A Delsarte–Yudin test of the axes through an eigenspace embedding of the Grassmann graph of 2-dimensional subspaces of GF(3)⁴ as a ground state of 1/r² on ℝP⁸⁹

N = 130 undirected axes in ℝ⁹⁰ act as classical particles. Two at an angle θ have the distance r = sin θ. The energy E sums 1/r² over all 8385 pairs, and E₀ is its minimum. The candidate is the axes through the vertices of the Grassmann graph of 2-dimensional subspaces of GF(3)⁴, which is distance-regular with intersection array {48, 27; 1, 16}, projected on the eigenspace −4 of its adjacency matrix and normalized.

Bounds are rounded outwards (lower ones down, upper ones up). Unlike other decimals, differences from a bound (also as percentages) use its printed value.

A vertex has 48, 81 others at graph distances 1, 2. The eigenvalue equation for the inner products t_i at distance i reads 48t₁ = −4, 1 + 20t₁ + 27t₂ = −4t₁, so they are −1/12, 1/27. Their squares sum to 13/9 over all vertices, which confirms the dimension 130/(13/9) = 90. For axes these inner products are squared.

With t = cos²θ, a pair has f(t) = 1/(1 − t). The zonal polynomials of ℝP⁸⁹ are P₁ = (90t − 1)/89, P₂ = (8648t² − 552t + 3)/8099, P₃ = (294784t³ − 45120t² + 1410t − 5)/251069, … Decimals are calculated from unrounded values, and then rounded.
t | partners n | f | P₁ | P₂ | P₃
1/729 | 81 | 729/728 | −71/7209 | 0.00027893 | −1.2546×10⁻⁵
1/144 | 48 | 144/143 | −3/712 | −83/1614816 | 1.0812×10⁻⁵
So E/N = ½ Σ n f = 1036611/16016. The candidate's structure factors S_k = 1 + Σ n P_k are S₁ = 0, S₂ = 1.0201, S₃ = 0.99950, so it's a 1-design. Any configuration's S_k are sums of squares, and for h = Σ c_k P_k,
2E/N = 130c₀ − h(1) + Σ n (f − h) + Σ_(k≥1) c_k S_k.
A bound needs h ≤ f and c₁, c₂, … ≥ 0.

Interpolating f at its own 1/729, 1/729, 1/144, 1/144 gives Newton coefficients 729/728, 531441/529984, 1.00976137, 1.01682264, and h = 1.011493 + 1.05701822 P₁ + 1.08218915 P₂ + 0.866032903 P₃. It proves E₀/N ≥ 63.7386, and misses the candidate by (c₂S₂ + c₃S₃)/2 ≈ 0.985.

With S₁ = 0 the 129 partners have the mean t = 4/1161, so Jensen's inequality suggests a tangent nearby. At t = 1/290, f = 290/289 and f′ = 84100/83521, so the tangent is h = 760090/751689 + (748490/751689) P₁. The slack f − h = (84100/83521)(t − 1/290)²/(1 − t) is nonnegative on [0, 1). Hence E₀/N ≥ (130c₀ − h(1))/2 = (130 × 760090/751689 − 580/289)/2, and
64.722990 ≤ E₀/N ≤ 64.723465.

These bounds differ by 0.000475, which is 0.092% of the 0.518 saved over random positions. Of the slack, 37.2% comes from t = 1/729 and 62.8% from t = 1/144.